An infinite triangular strip of As, with a cell of 4.7 bohr and model ions

The chain runs along x with period a = 4.7 bohr, and each cell holds As at (0, 2, 0), (1/2, −2, 0), given as (x/a, y, z) with y and z in bohr. The atoms are clamped model ions, with Z = 5, r_c = 0.9 for As. They repel as point charges, and attract an electron by −Z[erf(2r/r_c + 2) + erf(2r/r_c − 2)]/2r. Electrons, N = 10 per cell, move in all of three-dimensional space with kinetic energy p²/2 and repulsion 1/r (atomic units). Bound the ground-state energy per cell, e, in the limit of long periodic supercells. Then do the same for a second geometry (square tube), with N = 20. That chain runs along x with period a = 4.8 bohr, and each cell holds As at ±(0, 2.4, 2.4), ±(0, 2.4, −2.4), given as (x/a, y, z) with y and z in bohr.

Bounds are rounded outwards (lower ones down, upper ones up). Gaps, percentages and bounds on energy differences come from the printed numbers.

From below. Replace the repulsion by erf(r/s)/r with s = 1.6, which is smaller and has a positive Fourier transform. Its energy then lies above its tangent at any reference charge (Onsager). Neutralize each ion by Gaussian clouds ∝ exp(−r²/w²), with the charges 5 (w = 1.9). The electrons become independent, and a cloud of charge q adds q erf(r/√(w² + s²))/r to its ion's potential, which makes it short-ranged:

r | 0.5 | 1 | 2 | 3 | 4
As | 1.2 | −0.96 | −0.64 | −0.15 | −0.028

The constants per cell are −N/(s√π) = −3.526 for the electrons' self-energy, −9.020 for the clouds', and 0.746 from the leftover repulsions Σqq′ erfc(d/√(w² + w′² + s²))/d between sites at distance d. They come from these pairs, at unrounded d:

pair | d | number per cell | energy
As–As | 4.639 | 2 | 0.387
As–As | 4.700 | 2 | 0.357
As–As | 8.106 | 2 | 0.002
others | – | – | 0.0001

Neumann walls can only lower the levels, so cut space at a centred tube of cross-section 14 × 10. Outside it the potential exceeds −0.0094, so nothing there lies below the Fermi level, −0.0711. Each screened ion's potential is negative from the walls on, so adding its mirror images lowers the potential inside and makes it periodic. Those bands are certified with 1754 cosine and plane waves, where a Schur complement for the others costs 0.0039, and on 26 k-points, where concavity in k costs 0.0033. With both allowances they sum to at least −3.056, and the occupied ones, with all but the farthest waves' part of that complement, are:

band | parity | near k = 0 | sampled range | electrons | energy
1 | even in z | −0.653 | −0.653 to −0.454 | 2 | −1.163
2 | even in z | −0.484 | −0.484 to −0.375 | 2 | −0.867
3 | even in z | −0.223 | −0.304 to −0.172 | 2 | −0.465
4 | even in z | −0.014 | −0.242 to −0.004 | 1.23 | −0.204
5 | odd in z | −0.208 | −0.208 to −0.025 | 1.69 | −0.267
6 | even in z | 0.036 | −0.088 to 0.044 | 0.46 | −0.036
7 | odd in z | −0.088 | −0.088 to 0.013 | 0.62 | −0.050
The energies total −3.052. Concavity, the farthest waves and rounding take off another 0.004.

From above. Take Bloch orbitals that vanish on the walls (1512 waves, periodic parts frozen around each of 9 k-points). Confining the electric field to the tube can only raise its energy (Thomson), which bounds the electrostatics by an Ewald sum over mirror images, whose cores only repel. The freezing damps exchange at separation r by no more than a factor 1 − (r/23)², and what lies beyond is negative and dropped.

trial state | kinetic | ions and Hartree ≤ | exchange ≤ | e ≤ | time
unpolarized | 4.303 | −13.696 | −2.689 | −12.08 | 4 s

The lower bound depends on the clouds as follows, each with its own s. The sums list the three constants in the order above, and gaps are relative to the trial state's exchange energy.

clouds | s | constants + bands | e ≥ | gap to −12.08, over 2.689 | time
points (w = 0) | 2.4 | −2.351 − 11.754 + 0.127 − 2.517 | −16.50 | 164% | 3 s
5 (w = 1.9) | 1.6 | −3.526 − 9.020 + 0.746 − 3.056 | −14.86 | 103% | 2 s

At fixed clouds, s trades two losses, measured here in the best trial state: the dropped repulsion erfc(r/s)/r, mirror images included, and the energy of the density's fluctuations about its mean.

s | dropped repulsion | fluctuations | constants + bands | e ≥
0.72 | 0.222 | 5.34 | −7.836 − 10.141 + 0.378 − 0.772 | −18.38
1.1 | 0.534 | 2.83 | −5.129 − 9.716 + 0.492 − 1.392 | −15.75
1.6 | 1.16 | 1.51 | −3.526 − 9.020 + 0.746 − 3.056 | −14.86
2 | 1.83 | 1.01 | −2.821 − 8.422 + 1.047 − 4.916 | −15.12
2.4 | 2.62 | 0.714 | −2.351 − 7.830 + 1.442 − 7.053 | −15.80

The walls can also be moved in. The spreads are the electrons' uncertified rms y and z.

tube | potential outside ≥ | e ≥ (Neumann) | spread | e ≤ (Dirichlet) | spread
10 × 6 | −0.31 | −15.84 | some at the floor | −11.29 | 2.27, 1.14
12 × 8 | −0.061 | −14.94 | 2.40, 1.43 | −11.95 | 2.37, 1.29
14 × 10 | −0.0094 | −14.86 | 2.36, 1.41 | −12.08 | 2.41, 1.37

So −14.86 ≤ e ≤ −12.08, a gap of 0.278 per electron. Per cell it is 103% of the trial exchange energy and 23% of the upper bound's size. Narrowing the tube to 10 × 6 costs 0.98 below and 0.79 above, and there the proved floor outside, which is not sharp, limits the Fermi level. At s = 1.6 the two losses make up 41.7% and 54.3% of the gap, and the band sum's allowances 0.3%, which leaves 3.7% for the rest.

The second chain. With s = 1.6 and the clouds 5 (w = 1.9), the pair terms include 1.248 from 8 As–As at 4.800, 0.079 from 10 As–As at 6.788 and 0.002 from 4 As–As at 8.314. In a tube of 15 × 15, the floor outside is −0.0076 and the bands fill to −0.0665:

band | parity | near k = 0 | sampled range | electrons | energy
1 | even in y, even in z | −0.625 | −0.625 to −0.486 | 2 | −1.135
2 | even in y, odd in z | −0.547 | −0.547 to −0.402 | 2 | −0.976
3 | odd in y, even in z | −0.547 | −0.547 to −0.402 | 2 | −0.976
4 | odd in y, odd in z | −0.465 | −0.465 to −0.308 | 2 | −0.805
5 | even in y, even in z | −0.255 | −0.319 to −0.197 | 2 | −0.497
6 | odd in y, even in z | −0.182 | −0.255 to −0.132 | 2 | −0.359
7 | even in y, odd in z | −0.182 | −0.255 to −0.132 | 2 | −0.359
8 | even in y, even in z | −0.243 | −0.243 to −0.134 | 2 | −0.392
9 | odd in y, odd in z | −0.024 | −0.194 to 0.010 | 0.77 | −0.108
10 | even in y, even in z | 0.046 | −0.158 to 0.051 | 1.23 | −0.155
11 | even in y, odd in z | −0.074 | −0.099 to −0.039 | 1 | −0.082
12 | odd in y, even in z | −0.074 | −0.099 to −0.039 | 1 | −0.082
The energies total −5.926. Concavity, the farthest waves and rounding take off another 0.007.

trial state | kinetic | ions and Hartree ≤ | exchange ≤ | e ≤ | time
unpolarized | 8.526 | −27.386 | −5.412 | −24.27 | 13 s

clouds | s | constants + bands | e ≥ | gap to −24.27, over 5.412 | time
points (w = 0) | 2.4 | −4.702 − 23.508 + 0.197 − 4.858 | −32.88 | 159% | 4 s
5 (w = 1.9) | 1.6 | −7.052 − 18.041 + 1.329 − 5.933 | −29.70 | 100% | 4 s

s | dropped repulsion | fluctuations | constants + bands | e ≥
0.72 | 0.438 | 10.6 | −15.672 − 20.281 + 0.632 − 1.474 | −36.80
1.1 | 1.05 | 5.62 | −10.258 − 19.432 + 0.843 − 2.636 | −31.49
1.6 | 2.31 | 2.98 | −7.052 − 18.041 + 1.329 − 5.933 | −29.70
2 | 3.66 | 1.98 | −5.642 − 16.843 + 1.939 − 9.636 | −30.19
2.4 | 5.30 | 1.40 | −4.702 − 15.660 + 2.780 − 13.919 | −31.51

tube | potential outside ≥ | e ≥ (Neumann) | spread | e ≤ (Dirichlet) | spread
11 × 11 | −0.27 | −31.03 | some at the floor | −23.58 | 2.64, 2.64
13 × 13 | −0.051 | −29.78 | 2.76, 2.76 | −24.20 | 2.72, 2.72
15 × 15 | −0.0076 | −29.70 | 2.73, 2.73 | −24.27 | 2.77, 2.74

So −29.70 ≤ e ≤ −24.27, a gap of 0.272 per electron. Per atom (2 in the first cell and 4 in the second), the second energy minus the first lies between −1.39 and 1.37, though the upper bounds alone differ by −0.03.